Weighted cluster bounds for the extended Hubbard model on the square lattice at n = 1

Spin-½ electrons move on an infinite two-dimensional lattice. The bond vectors, in the lattice basis, are (1,0), (0,1). Each site has four bonds.

  H = Σ_bonds [−t T_ij + V q_i q_j] + Σ_sites (U/2) q_i²,

with T_ij = Σ_σ (c†_iσ c_jσ + h.c.) and q_i = n_i − 1. Here t = 1, V = 1 and U = 1. There is n = 1 electron per site, and e is the ground-state energy per site. How well do clusters of 2 to 8 sites bound e from below?

Bounds are rounded outwards (lower ones down, upper ones up), and levels are rounded down unless marked “about”. Unless stated otherwise, gaps and percentages come from the printed numbers.

Single bonds. Sharing each site's terms equally among its bonds writes H as a sum of two-site operators h.
  2 per cell: h = −T_12 + q_1 q_2 + 0.125(q_1² + q_2²). Its covalent and even ionic singlets form [[0, −2], [−2, −0.75]]. With N = 0 to 4 electrons the lowest levels are 1.25, −0.875, −0.375 − 0.125√265 ≥ −2.4099, −0.875 and 1.25.
The minima add, so e ≥ 2 × (−2.4099) = −4.8198.

Upper bounds come from trial states. Uncorrelated sites, filled at random so as to minimize just the on-site terms, have energy 0. A Hartree–Fock state in a doubled cell (densities that differ by up to 1.67 on equivalent sites) gives e ≤ −2.0850. Separate strips holding 7/8 of the bonds, in matrix-product states of bond dimension 50, give e ≤ −1.8397. A gap is the distance from a lower bound to −2.0850, relative to the energy 2.0850 gained over the uncorrelated sites.

Anderson's clusters. Averaging a ground state over the lattice's symmetries keeps its energy and gives equivalent terms equal means. So if a cluster operator h has the same total coefficient, for each type of term, as one cell of H, then e = ⟨h⟩, which is at least the lowest level λ of h over all sectors of particle number and Sᶻ. Particle–hole symmetry makes a chemical potential unnecessary. A cluster's means refer to the lowest state of h, or to a mixture if there are several. The table gives the lower bound on e when each total is shared equally, and when the shares are optimized. Sites are named by position, so 10 is the site at (1,0).
row | sites | shape | bonds | largest sector | equal weights | optimized | gap | seconds
(a) | 00 01 10 | path | 2 | 9 | −3.2454 | −3.2097 | 54% | <0.1
(b) | 00 01 10 11 | 4-ring | 4 | 36 | −2.6624 | −2.6624 | 28% | <0.1
(c) | 00 01 02 11 | star | 3 | 36 | −2.6980 | −2.6220 | 26% | <0.1
(d) | 00 01 02 10 11 | 4-ring, one dangling site | 5 | 100 | −2.6355 | −2.4860 | 19% | 0.2
(e) | 01 10 11 12 21 | star | 4 | 100 | −2.4157 | −2.3188 | 11% | <0.1
(f) | 00 01 02 10 11 12 | two 4-rings | 7 | 400 | −2.5582 | −2.4284 | 16% | 0.3
(g) | 01 02 10 11 12 21 | 4-ring, two dangling sites | 6 | 400 | −2.5010 | −2.2812 | 9.4% | 0.3
(h) | 00 01 02 10 11 12 21 | two 4-rings, one dangling site | 8 | 1225 | −2.4967 | −2.2615 | 8.5% | 2
(i) | 00 01 02 10 11 12 20 21 | three 4-rings | 10 | 4900 | −2.4507 | −2.2282 | 6.9% | 9
(j) | 01 02 10 11 12 13 21 22 | two 4-rings, two dangling sites | 9 | 4900 | −2.5057 | −2.2298 | 6.9% | 4
With equal weights (f), (g), (h), (i) and (j) each lose to some smaller cluster. Optimized, (e) with 5 sites beats every equal-weight row. At equal size, optimized (c) beats (b), (e) beats (d) and (g) beats (f) despite having fewer bonds.

Number the sites as listed, from 1. Row (a) has bonds 12 13. Its optimized weights round to
  h = −2(T_12 + T_13)/2 − 0.14 q_1² + 0.64(q_2² + q_3²)/2 + 2(q_1 q_2 + q_1 q_3)/2.
With 0, 1, 2, … electrons the lowest levels are about 2.50, −0.53, −3.210, −3.209, −3.210, −0.53, 2.50. The proved minimum gives e ≥ −3.2100. A separate certificate, not shown, has less rounded coefficients, and its own minimum over all particle numbers gives −3.2097.

Row (e) has bonds 13 23 34 35. Its optimized weights round to
  h = −2(T_13 + T_23 + T_34 + T_35)/4 + 0.94(q_1² + q_2² + q_4² + q_5²)/4 − 0.44 q_3² + 2(q_1 q_3 + q_2 q_3 + q_3 q_4 + q_3 q_5)/4.
The levels are about 2.50, 0.27, −2.318, −2.23, −2.23, −2.320, −2.23, −2.23, −2.318, 0.27, 2.50. The proved minimum gives e ≥ −2.3202. A separate certificate with less rounded coefficients gives −2.3188.

Row (g) has bonds 12 14 25 34 45 46. Its optimized weights round to
  h = −0.15(T_12 + T_25)/2 − 0.94(T_14 + T_45)/2 − 0.91(T_34 + T_46)/2 + 0.57(q_1² + q_5²)/2 − 0.09 q_2² + 0.49(q_3² + q_6²)/2 − 0.47 q_4² + 0.03(q_1 q_2 + q_2 q_5)/2 + 1.26(q_1 q_4 + q_4 q_5)/2 + 0.71(q_3 q_4 + q_4 q_6)/2.
The levels are about 2.50, 0.36, −2.17, −2.18, −2.281, −2.287, −2.282, −2.287, −2.281, −2.18, −2.17, 0.36, 2.50. The proved minimum gives e ≥ −2.2874. A separate certificate with less rounded coefficients gives −2.2812.

Row (j) has bonds 12 14 25 34 45 47 56 58 78. In its certificate, h is the sum over rows of the coefficient times the average of the operators.
operators | equal share | mean at equal shares (uncertified) | optimized coefficient, rounded
T_ij, total −2:
  T_12, T_78 | 2/9 | 1.46 | −0.1
  T_14, T_25, T_47, T_58 | 4/9 | 0.63 | −0.97
  T_34, T_56 | 2/9 | 1.33 | −0.49
  T_45 | 1/9 | 0.35 | −0.44
q_i², total 0.5:
  q_1², q_2², q_7², q_8² | 1/2 | 0.67 | 0.18
  q_3², q_6² | 1/4 | 0.74 | 0.17
  q_4², q_5² | 1/4 | 0.68 | 0.15
q_i q_j, total 2:
  q_1 q_2, q_7 q_8 | 2/9 | −0.59 | −0.28
  q_1 q_4, q_2 q_5, q_4 q_7, q_5 q_8 | 4/9 | −0.40 | 1.16
  q_3 q_4, q_5 q_6 | 2/9 | −0.61 | 0.31
  q_4 q_5 | 1/9 | −0.37 | 0.81
The levels are about 2.50, 0.35, −1.41, −1.86, −2.184, −2.198, −2.189, −2.209, −2.230, −2.209, −2.189, −2.198, −2.184, −1.86, −1.41, 0.35, 2.50. The proved minimum gives e ≥ −2.2298. Equal weights let ⟨T_12⟩ exceed ⟨T_45⟩ by 1.11, and the optimum brings both to about 0.77.

Reweighting (j) gains 0.2759, or 66% of its gap at equal weights. By the unrounded bounds of separate runs, reweighting only T_ij gives 60% of that gain, only q_i q_j gives 48% and only q_i² gives 4%. Reweighting all but T_ij gives 62%, all but q_i q_j gives 85% and all but q_i² gives over 99%.

The gap 0.1448 of (j) splits among the terms of H by the difference of their uncertified means:
term | coefficient per site | mean in the bound | in the best trial state | part of the gap
T_ij | −2 | 0.7695 | 0.5225 | 0.494
q_i² | 0.5 | 0.7195 | 0.8491 | 0.065
q_i q_j | 2 | −0.5253 | −0.7323 | −0.414

Result: −2.2282 ≤ e ≤ −2.0850, a gap of 6.9%. The lower bound comes from row (i), by a separate certificate that is not shown.